A wire network of seven cells at flux 1/3 per square

· 1 · ·
· 2 3 ·
4 5 6 7

Equal digits mark the unit squares of one cell, and thin wires follow the cells' outlines. With f = 1/3 flux quanta per square, bound the lowest eigenvalue λ of (−i d/ds − a)², where a is the vector potential along a wire and junctions are Kirchhoff. In a superconductor, λ sets the Little–Parks shift of Tc.

Bounds are rounded outwards (lower ones down, upper ones up). Percentages come from the printed bounds.

From the picture's lower left corner, the junctions are at A(1, 2), B(2, 2), C(1, 1), D(2, 1), E(3, 1), F(1, 0), G(2, 0), H(3, 0). A ring of length P whose flux is δ from an integer costs at least (2πδ/P)². Share out each wire's kinetic energy among rings:

cells enclosed | wires | P | flux | level | share | share×level ≥
1 | AB AB′ | 4 | 1/3 | π²/36 | 1/2 | 0.137
2 | AB AC BD CD | 4 | 1/3 | π²/36 | 1/2 | 0.137
3 | BD BE DE | 4 | 1/3 | π²/36 | 1/2 | 0.137
4 | CF CF′ | 4 | 1/3 | π²/36 | 1/2 | 0.137
5 | CD CF DG FG | 4 | 1/3 | π²/36 | 1/2 | 0.137
6 | DE DG EH GH | 4 | 1/3 | π²/36 | 1/2 | 0.137
7 | EH EH′ | 4 | 1/3 | π²/36 | 1/2 | 0.137
1, 2, 3, 4, 5, 6, 7 | AB′ AC BE CF′ EH′ FG GH | 14 | 7/3 | π²/441 | 1/2 | 0.011

No wire's shares may exceed 1 in all, and each wire collects share×level from every ring through it. The phase θ is for later.

wire | cells beside it | ℓ | θ = 2πf∫x dy | share used | cost per probability
AB | 1, 2 | 1 | 0 | 1 | 0.137 + 0.137 = 0.274
AB′ | 1 | 3 | −2π/3 | 1 | 0.137 + 0.011 = 0.148
AC | 2 | 1 | −2π/3 | 1 | 0.137 + 0.011 = 0.148
BD | 2, 3 | 1 | −4π/3 | 1 | 0.137 + 0.137 = 0.274
BE | 3 | 2 | −2π | 1 | 0.137 + 0.011 = 0.148
CD | 2, 5 | 1 | 0 | 1 | 0.137 + 0.137 = 0.274
CF | 4, 5 | 1 | −2π/3 | 1 | 0.137 + 0.137 = 0.274
CF′ | 4 | 3 | 0 | 1 | 0.137 + 0.011 = 0.148
DE | 3, 6 | 1 | 0 | 1 | 0.137 + 0.137 = 0.274
DG | 5, 6 | 1 | −4π/3 | 1 | 0.137 + 0.137 = 0.274
EH | 6, 7 | 1 | −2π | 1 | 0.137 + 0.137 = 0.274
EH′ | 7 | 3 | −8π/3 | 1 | 0.137 + 0.011 = 0.148
FG | 5 | 1 | 0 | 1 | 0.137 + 0.011 = 0.148
GH | 6 | 1 | 0 | 1 | 0.137 + 0.011 = 0.148

The cheapest wire bounds the whole, so λ ≥ 0.148, set by AB′, AC, BE, CF′, EH′, FG and GH. From above, London's trial state has constant modulus. If its phase winds (0, 1, 0, 0, 0, 1, 0) times around the cells, its loop currents 2πj obey Kirchhoff's equations, with lengths as resistances and winding − flux as the source:

4j₁ − j₂ = −1/3
−j₁ + 4j₂ − j₃ − j₅ = 1 − 1/3
−j₂ + 4j₃ − j₆ = −1/3
4j₄ − j₅ = −1/3
−j₂ − j₄ + 4j₅ − j₆ = −1/3
−j₃ − j₅ + 4j₆ − j₇ = 1 − 1/3
−j₆ + 4j₇ = −1/3

Thus j ≈ (−0.04755, 0.14315, −0.01176, −0.09202, −0.03476, 0.14315, −0.04755), and Σj×(right side) ≈ 0.26875. Times 4π², over the total length 21, this gives λ ≤ 0.5053. The windings (0, 0, 0, 0, 1, 0, 0) give the next-lowest value, 0.5437.

Solving on each wire gives an exact count. The levels below k² number Σ⌊kℓ/π⌋ plus the negative pivots of the Hermitian matrix with diagonal Σ cot kℓ and off-diagonals −Σexp(iθ)/sin kℓ.

Here every kℓ is below π, so only the pivots count.

k | pivots, A to H | count
0.6265 | 2.44, 1.86, 2.06, 3.57, 1.54, 1.18, 1.38, 0.00023 | 0
0.6266 | 2.44, 1.86, 2.05, 3.57, 1.54, 1.18, 1.38, −0.0040 | 1

The count gives 0.39250 ≤ λ ≤ 0.39263. The rings reach 38% of that upper bound, and London's exceeds it by 29%.

The three methods at this and other fields:

flux f | rings' bound, best shares | λ | London's bound | windings
1/16 | 0.0173 | 0.0284 to 0.0285 | 0.0286 | (0, 0, 0, 0, 0, 0, 0)
1/8 | 0.0691 | 0.112 to 0.113 | 0.115 | (0, 0, 0, 0, 0, 0, 0)
3/16 | 0.107 | 0.229 to 0.230 | 0.258 | (0, 0, 0, 0, 0, 0, 0)
1/4 | 0.181 | 0.294 to 0.295 | 0.406 | (0, 0, 0, 0, 1, 0, 0)
1/3 | 0.148 | 0.39250 to 0.39263 | 0.506 | (0, 1, 0, 0, 0, 1, 0)
3/8 | 0.187 | 0.417 to 0.418 | 0.510 | (0, 1, 0, 0, 0, 1, 0)
1/2 | 0.333 | 0.498 to 0.499 | 0.572 | (0, 1, 0, 1, 0, 1, 0)